Lattice gas on the triangular bilayer, with V₁, V₁′, V₂, V₃ and V₄

The infinite triangular bilayer consists of the integer points (x, y, z) with z = 0 or 1, with metric R² = x² + xy + y² + z². Each site has an occupation n = 0 or 1, and H = Σ V nᵢnⱼ, counting each pair once, with couplings labelled by symmetry class.

class | R² | example | pairs per site
1 | 1 | (0,0,0) to (1,0,0), Δz = 0 | 3
1′ | 1 | (0,0,0) to (0,0,1), Δz = ±1 | 1/2
2 | 2 | (0,0,0) to (1,0,1) | 3
3 | 3 | (0,0,0) to (1,1,0) | 3
4 | 4 | (0,0,0) to (2,0,0), Δz = 0 | 3

Bound the least energy per site E₀ at each density θ from 0 to 1/2, for (V₁, V₁′, V₂, V₃, V₄) = (6, 4, 1, 2, 1), (5, 5, 1, 1, 1), (12, 5, 2, 5, −6) and (3, 1, 1, 1, 1).

With spatial averages θ = ⟨n⟩ and P = ⟨nᵢnⱼ⟩, the energy per site is E = 3V₁P₁ + (1/2)V₁′P₁′ + 3V₂P₂ + 3V₃P₃ + 3V₄P₄. An inequality that holds in every state of a small cluster can be averaged over all the cluster's symmetry images. That makes it a linear constraint on these moments in any configuration, periodic or not. Below, a, b, c, … are the values on a cluster's sites, in order, and brackets give the classes of their pairs. Coexisting domains of two structures attain the chord between their points (θ, E). Kanamori's method proves a chord to be E₀ by writing E minus the chord as a sum of nonnegative terms.

For (6, 4, 1, 2, 1), E = 18P₁ + 2P₁′ + 3P₂ + 6P₃ + 3P₄. A search of periodic cells suggests these structures, with moments (θ, P₁, P₁′, P₂, P₃, P₄):
I: the empty lattice; (0, 0, 0, 0, 0, 0); E = 0
II: particles only where 2x − y + 4z ≡ 0 mod 8 (16-site cell); (1/8, 0, 0, 0, 0, 0); E = 0
III: particles only where 2x − y + z ≡ 0 mod 7 (14-site cell); (1/7, 0, 0, 1/42, 0, 0); E = 1/14
IV: particles only where x − y − 2z ≡ 0 mod 5 (10-site cell); (1/5, 0, 0, 1/30, 1/15, 0); E = 1/2
V: particles only at (0,0,0), (0,1,1), with periods (2,0,0), (0,2,0) (8-site cell); (1/4, 0, 0, 1/12, 0, 1/4); E = 1
VI: particles only where 4x − y + 6z ≡ 0, 1, 3, 10 mod 12 (24-site cell); (1/3, 1/18, 0, 1/9, 1/9, 1/9); E = 7/3
VII: particles only at (0,0,0), (3,0,0), (1,1,0), (0,2,0), (2,2,0), (2,3,0), (2,0,1), (0,1,1), (2,1,1), (3,2,1), (0,3,1), (1,3,1), with periods (4,0,0), (0,4,0) (32-site cell); (3/8, 1/16, 0, 3/16, 3/16, 1/8); E = 51/16
VIII: particles only at (0,0,0), (1,1,0), (0,2,0), (2,0,1), (0,1,1), (2,1,1), with periods (3,−1,0), (1,2,0) (14-site cell); (3/7, 1/7, 0, 3/14, 1/7, 1/7); E = 9/2
IX: particles only where y + z ≡ 0 mod 2 (4-site cell); (1/2, 1/6, 0, 1/3, 1/6, 1/2); E = 13/2

Chord I–II is exact, as E = 18P₁ + 2P₁′ + 3P₂ + 6P₃ + 3P₄ ≥ 0.
On the 8-site cluster a (0,−1,0), b (1,−1,0), c (−1,0,0), d (0,0,0), e (1,0,0), f (−1,1,0), g (0,1,0), k (0,0,1) [ab, ac, ad, bd, be, cd, cf, de, df, dg, eg, fg in class 1; dk in 1′; ak, bk, ck, ek, fk, gk in 2; ae, af, bc, bg, cg, ef in 3; ag, bf, ce in 4], the integer N = a+b+c+d+e+f+g+k has ⟨N⟩ = 8θ and ⟨N²⟩ = 8θ + 24P₁ + 2P₁′ + 12P₂ + 12P₃ + 6P₄, so (N−1)(N−2) ≥ 0 gives L₁ = 1 − 8θ + 12P₁ + P₁′ + 6P₂ + 6P₃ + 3P₄ ≥ 0.
Chord II–III is exact, as E − (4θ − 1/2) = (1/2)L₁ + 12P₁ + (3/2)P₁′ + 3P₃ + (3/2)P₄ ≥ 0.
On the centred hexagon a (1,0,0), b (2,0,0), c (0,1,0), d (1,1,0), e (2,1,0), f (0,2,0), g (1,2,0) [ab, ac, ad, bd, be, cd, cf, de, df, dg, eg, fg in 1; ae, af, bc, bg, cg, ef in 3; ag, bf, ce in 4], N = a+b+c+d+e+f+g has ⟨N⟩ = 7θ and ⟨N²⟩ = 7θ + 24P₁ + 12P₃ + 6P₄, so (N−1)(N−2) ≥ 0 gives L₂ = 1 − 7θ + 12P₁ + 6P₃ + 3P₄ ≥ 0.
Chord III–IV is exact, as E − ((15/2)θ − 1) = (1/2)L₁ + (1/2)L₂ + 6P₁ + (3/2)P₁′ ≥ 0.
On a (0,0,0), b (1,0,0), c (0,1,0), d (0,0,1), e (1,0,1), f (0,1,1) [ab, ac, bc, de, df, ef in 1; ad, be, cf in 1′; ae, af, bd, bf, cd, ce in 2], N = a+b+c+d+e+f has ⟨N⟩ = 6θ and ⟨N²⟩ = 6θ + 12P₁ + 6P₁′ + 12P₂, so (N−1)(N−2) ≥ 0 gives L₃ = 1 − 6θ + 6P₁ + 3P₁′ + 6P₂ ≥ 0.
Chord IV–V is exact, as E − (10θ − 3/2) = L₂ + (1/2)L₃ + 3P₁ + (1/2)P₁′ ≥ 0.
On the sites of L₂, N = a+b+c+2d+e+f+g has ⟨N⟩ = 8θ and ⟨N²⟩ = 10θ + 36P₁ + 12P₃ + 6P₄, so (N−2)(N−3) ≥ 0 gives L₄ = 1 − 5θ + 6P₁ + 2P₃ + P₄ ≥ 0.
On the sites of L₁, N = a+b+c+2d+e+f+g+k has ⟨N⟩ = 9θ and ⟨N²⟩ = 11θ + 36P₁ + 4P₁′ + 12P₂ + 12P₃ + 6P₄, so (N−2)(N−3) ≥ 0 gives L₅ = 3 − 17θ + 18P₁ + 2P₁′ + 6P₂ + 6P₃ + 3P₄ ≥ 0.
Chord V–VI is exact, as E − (16θ − 3) = (3/2)L₄ + (1/2)L₅ + P₁′ ≥ 0.
On the sites of L₃, N = a+b+c+d+e+f has ⟨N⟩ = 6θ and ⟨N²⟩ = 6θ + 12P₁ + 6P₁′ + 12P₂, so (N−2)(N−3) ≥ 0 gives L₆ = 1 − 4θ + 2P₁ + P₁′ + 2P₂ ≥ 0.
On the sites of L₂, N = a+b+c+d+e+f+g has ⟨N⟩ = 7θ and ⟨N²⟩ = 7θ + 24P₁ + 12P₃ + 6P₄, so (N−2)(N−3) ≥ 0 gives L₇ = 3 − 14θ + 12P₁ + 6P₃ + 3P₄ ≥ 0.
Chord VI–VII is exact, as E − ((41/2)θ − 9/2) = (3/2)L₄ + (3/2)L₆ + (1/2)L₇ + (1/2)P₁′ ≥ 0.
On the sites of L₂, N = a+b+c+2d+e+f+g has ⟨N⟩ = 8θ and ⟨N²⟩ = 10θ + 36P₁ + 12P₃ + 6P₄, so (N−3)(N−4) ≥ 0 gives L₈ = 6 − 23θ + 18P₁ + 6P₃ + 3P₄ ≥ 0.
Chord VII–VIII is exact, as E − ((49/2)θ − 6) = (3/2)L₆ + (1/2)L₇ + (1/2)L₈ + (1/2)P₁′ ≥ 0.
On the sites of L₂, N = a+b+c+d+e+f+g has ⟨N⟩ = 7θ and ⟨N²⟩ = 7θ + 24P₁ + 12P₃ + 6P₄, so (N−3)(N−4) ≥ 0 gives L₉ = 2 − 7θ + 4P₁ + 2P₃ + P₄ ≥ 0.
Chord VIII–IX is exact, as E − (28θ − 15/2) = (3/2)L₆ + (1/2)L₈ + (3/2)L₉ + (1/2)P₁′ ≥ 0.

So at chemical potential μ the ground state has θ = 1/8 for 0 < μ < 4, θ = 1/7 for 4 < μ < 15/2, θ = 1/5 for 15/2 < μ < 10, θ = 1/4 for 10 < μ < 16, θ = 1/3 for 16 < μ < 41/2, θ = 3/8 for 41/2 < μ < 49/2 and θ = 3/7 for 49/2 < μ < 28. A linear program at fixed θ also bounds E₀, starting from the range that the one-site moment leaves each term alone (Fréchet's inequalities). The table gives its bound at the θ of II, III, IV, V, VI, VII, VIII and IX as larger clusters are admitted, and the worst gap there, relative to the 3/2 by which IX beats a random arrangement with the same θ, which has E = 8.

θ | 1/8 | 1/7 | 1/5 | 1/4 | 1/3 | 3/8 | 3/7 | 1/2 | gap
each term alone (Fréchet) | 0 | 0 | 0 | 0 | 0 | 0 | 0 | 0 | 433%
plus L on ≤ 6 sites | 0 | 0 | 1/10 | 1/4 | 1/2 | 3/4 | 15/14 | 3/2 | 333%
plus L on ≤ 7 sites | 0 | 0 | 1/2 | 1 | 7/3 | 51/16 | 9/2 | 13/2 | 4.8%
plus L on ≤ 8 sites | 0 | 1/14 | 1/2 | 1 | 7/3 | 51/16 | 9/2 | 13/2 | 0

For (5, 5, 1, 1, 1), E = 15P₁ + (5/2)P₁′ + 3P₂ + 3P₃ + 3P₄. The candidates are:
I: θ = 0, E = 0
II: θ = 1/8, E = 0
IV: θ = 1/5, E = 3/10
X: particles only where x − y − z ≡ 0 mod 3 (6-site cell); (1/3, 0, 0, 1/6, 1/3, 0); E = 3/2
XI: particles only where x − y + 2z ≡ 0, 1 mod 4 (8-site cell); (1/2, 1/6, 0, 1/3, 1/3, 1/6); E = 5

Chord I–II is exact, as E = 15P₁ + (5/2)P₁′ + 3P₂ + 3P₃ + 3P₄ ≥ 0.
Chord II–IV is exact, as E − (4θ − 1/2) = (1/2)L₁ + 9P₁ + 2P₁′ + (3/2)P₄ ≥ 0.
On a (0,0,0), b (1,0,0), c (2,0,0), d (0,1,0), e (1,1,0), f (0,2,0) [ab, ad, bc, bd, be, ce, de, df, ef in 1; ae, bf, cd in 3; ac, af, cf in 4], N = a+b+c+d+e+f has ⟨N⟩ = 6θ and ⟨N²⟩ = 6θ + 18P₁ + 6P₃ + 6P₄, so (N−1)(N−2) ≥ 0 gives L₁₀ = 1 − 6θ + 9P₁ + 3P₃ + 3P₄ ≥ 0.
Chord IV–X is exact, as E − (9θ − 3/2) = (1/2)L₃ + L₁₀ + 3P₁ + P₁′ ≥ 0.
On (0,0,0), (0,1,0), (1,0,1) [ab in 1; ac, bc in 2], (a+b−c)(a+b−c−1) ≥ 0 gives L₁₁ = θ + P₁ − 2P₂ ≥ 0.
On the sites of L₁₀, N = a+b+c+d+e+f has ⟨N⟩ = 6θ and ⟨N²⟩ = 6θ + 18P₁ + 6P₃ + 6P₄, so (N−2)(N−3) ≥ 0 gives L₁₂ = 1 − 4θ + 3P₁ + P₃ + P₄ ≥ 0.
Chord X–XI is exact, as E − (21θ − 11/2) = (5/2)L₆ + L₁₁ + 3L₁₂ ≥ 0.
So θ = 1/8 for 0 < μ < 4, θ = 1/5 for 4 < μ < 9 and θ = 1/3 for 9 < μ < 21. At θ = 1/2 the linear program's bound, with Fréchet's inequalities always kept, drops from 5 to 13/3 without L₆, 29/6 without L₁₁ and 19/4 without L₁₂. No other single L matters there.

For (12, 5, 2, 5, −6), E = 36P₁ + (5/2)P₁′ + 6P₂ + 15P₃ − 18P₄. The candidates are:
I: θ = 0, E = 0
XII: particles only at (0,0,1), with periods (2,0,0), (0,2,0) (8-site cell); (1/8, 0, 0, 0, 0, 1/8); E = −9/4
V: θ = 1/4, E = −4
XIII: particles only at (0,0,0), (1,0,0), (0,1,1), with periods (2,0,0), (0,2,0) (8-site cell); (3/8, 1/12, 0, 1/6, 1/12, 3/8); E = −3/2
IX: θ = 1/2, E = 3/2

On (0,0,0), (2,0,0) [in class 4], L₁₃ = ⟨b(1−a)⟩ = θ − P₄ ≥ 0.
Chord I–XII is exact, as E + 18θ = 18L₁₃ + 36P₁ + (5/2)P₁′ + 6P₂ + 15P₃ ≥ 0.
On a (0,0,0), b (1,0,0), c (2,0,0), d (0,1,0), e (1,1,0), f (1,−1,1), g (0,0,1), k (1,0,1), l (0,1,1) [ab, ad, bc, bd, be, ce, de, fg, fk, gk, gl, kl in 1; ag, bk, dl in 1′; af, ak, al, bf, bg, bl, ck, dg, dk, ek, el in 2; ae, cd, fl in 3; ac in 4; cf, cl, df, eg in a further class 4′, with R² = 4; cg, ef in a further class 5, with R² = 5], N = 2a+b−c+d+e+f+g+k+l has ⟨N⟩ = 8θ and ⟨N²⟩ = 12θ + 20P₁ + 8P₁′ + 24P₂ + 4P₃ − 4P₄, so (N−1)(N−2) ≥ 0 gives L₁₄ = 1 − 6θ + 10P₁ + 4P₁′ + 12P₂ + 2P₃ − 2P₄ ≥ 0.
Chord XII–V is exact, as E − (−14θ − 1/2) = 17L₁₃ + (1/2)L₁₄ + 31P₁ + (1/2)P₁′ + 14P₃ ≥ 0.
On (0,0,0), (2,0,0), (0,1,0) [ac in 1; bc in 3; ab in 4], (a−b+c)(a−b+c−1) ≥ 0 gives L₁₅ = θ + P₁ − P₃ − P₄ ≥ 0.
On the centred triangle a (1,−1,0), b (−1,0,0), c (0,0,0), d (0,1,0) [ac, bc, cd in 1; ab, ad, bd in 3], N = a+b+c+d has ⟨N⟩ = 4θ and ⟨N²⟩ = 4θ + 6P₁ + 6P₃, so (N−1)(N−2) ≥ 0 gives L₁₆ = 1 − 4θ + 3P₁ + 3P₃ ≥ 0.
On the sites of L₁₄, N = 2a+b−c+d+e+f+g+k+l has ⟨N⟩ = 8θ and ⟨N²⟩ = 12θ + 20P₁ + 8P₁′ + 24P₂ + 4P₃ − 4P₄, so (N−2)(N−3) ≥ 0 gives L₁₇ = 3 − 14θ + 10P₁ + 4P₁′ + 12P₂ + 2P₃ − 2P₄ ≥ 0.
Chord V–XIII is exact, as E − (20θ − 9) = (17/2)L₁₃ + (17/2)L₁₅ + (15/2)L₁₆ + (1/2)L₁₇ + (1/2)P₁′ ≥ 0.
On the sites of L₁₄, N = 2a+b−c+d+e+f+g+k+l has ⟨N⟩ = 8θ and ⟨N²⟩ = 12θ + 20P₁ + 8P₁′ + 24P₂ + 4P₃ − 4P₄, so (N−3)(N−4) ≥ 0 gives L₁₈ = 3 − 11θ + 5P₁ + 2P₁′ + 6P₂ + P₃ − P₄ ≥ 0.
Chord XIII–IX is exact, as E − (24θ − 21/2) = (17/2)L₁₃ + (17/2)L₁₅ + (15/2)L₁₆ + L₁₈ + (1/2)P₁′ ≥ 0.
So θ = 1/8 for −18 < μ < −14, θ = 1/4 for −14 < μ < 20 and θ = 3/8 for 20 < μ < 24. At θ = 1/2 the linear program's bound drops from 3/2 to 5/4 without L₁₈. No other single L matters there.

For (3, 1, 1, 1, 1), E = 9P₁ + (1/2)P₁′ + 3P₂ + 3P₃ + 3P₄. The candidates are:
I: θ = 0, E = 0
II: θ = 1/8, E = 0
XIV: particles only at (0,0,0), (2,2,0), (0,0,1), (1,1,1), with periods (3,0,0), (0,3,0) (18-site cell); (2/9, 0, 1/9, 0, 1/9, 0); E = 7/18
XV: particles only where x − y ≡ 0 mod 3 (6-site cell); (1/3, 0, 1/3, 0, 1/3, 0); E = 7/6
XVI: particles only at (0,0,0), (1,1,0), (2,1,0), (2,2,0), (0,0,1), (1,1,1), (0,2,1), (2,2,1), with periods (3,0,0), (0,3,0) (18-site cell); (4/9, 1/9, 1/3, 1/9, 1/3, 1/9); E = 17/6
XVII: particles only where x − y ≡ 0, 1 mod 4 (8-site cell); (1/2, 1/6, 1/2, 1/6, 1/3, 1/6); E = 15/4

Chord I–II is exact, as E = 9P₁ + (1/2)P₁′ + 3P₂ + 3P₃ + 3P₄ ≥ 0.
Chord II–XIV is exact, as E − (4θ − 1/2) = (1/2)L₁ + 3P₁ + (3/2)P₄ ≥ 0.
On a (0,−1,0), b (−1,0,0), c (0,0,0), d (1,0,0), e (0,1,0), f (0,0,1) [ab, ac, bc, cd, ce, de in 1; cf in 1′; af, bf, df, ef in 2; ad, be in 3; ae, bd in 4], N = a+b+c+d+e+f has ⟨N⟩ = 6θ and ⟨N²⟩ = 6θ + 12P₁ + 2P₁′ + 8P₂ + 4P₃ + 4P₄, so (N−1)(N−2) ≥ 0 gives L₁₉ = 1 − 6θ + 6P₁ + P₁′ + 4P₂ + 2P₃ + 2P₄ ≥ 0.
Chord XIV–XV is exact, as E − (7θ − 7/6) = (2/3)L₁₀ + (1/2)L₁₉ + P₂ ≥ 0.
On the sites of L₁₉, N = a+b+c+d+e+f has ⟨N⟩ = 6θ and ⟨N²⟩ = 6θ + 12P₁ + 2P₁′ + 8P₂ + 4P₃ + 4P₄, so (N−2)(N−3) ≥ 0 gives L₂₀ = 3 − 12θ + 6P₁ + P₁′ + 4P₂ + 2P₃ + 2P₄ ≥ 0.
On a (0,0,0), b (1,0,0), c (2,0,0), d (0,1,0), e (1,1,0), f (0,2,0), g (1,0,1), k (0,1,1), l (1,1,1), add these lines, whose means follow the arrows:
  −2(g + k + l) − 3(a + b + c + d + e + f) → −24θ
  ab + ad + bc + bd + be + ce + de + df + ef → 9P₁
  ag + ak + bk + bl + cg + cl + dg + dl + eg + ek + fk + fl → 12P₂
  ae + bf + cd → 3P₃
  ac + af + cf → 3P₄
Over 2⁹ states the least sum is −7, so L₂₁ = 7 − 24θ + 9P₁ + 12P₂ + 3P₃ + 3P₄ ≥ 0.
Chord XV–XVI is exact, as E − (15θ − 23/6) = (7/4)L₁₂ + (1/2)L₂₀ + (1/12)L₂₁ ≥ 0.
On (0,0,0), (2,0,0), (0,2,0) [all pairs in class 4], (a+b+c−1)(a+b+c−2) ≥ 0 gives L₂₂ = 1 − 3θ + 3P₄ ≥ 0.
On (0,0,0), (1,0,0), (0,1,0) [all pairs in class 1], (a+b+c−1)(a+b+c−2) ≥ 0 gives L₂₃ = 1 − 3θ + 3P₁ ≥ 0.
On the sites of L₁, N = a+b+c+d+e+f+g+k has ⟨N⟩ = 8θ and ⟨N²⟩ = 8θ + 24P₁ + 2P₁′ + 12P₂ + 12P₃ + 6P₄, so (N−3)(N−4) ≥ 0 gives L₂₄ = 6 − 24θ + 12P₁ + P₁′ + 6P₂ + 6P₃ + 3P₄ ≥ 0.
Chord XVI–XVII is exact, as E − ((33/2)θ − 9/2) = (1/2)L₂₂ + L₂₃ + (1/2)L₂₄ ≥ 0.
So θ = 1/8 for 0 < μ < 4, θ = 2/9 for 4 < μ < 7, θ = 1/3 for 7 < μ < 15 and θ = 4/9 for 15 < μ < 33/2.

The searches whose results were kept took 0.4 s, with candidate clusters and inequalities already listed.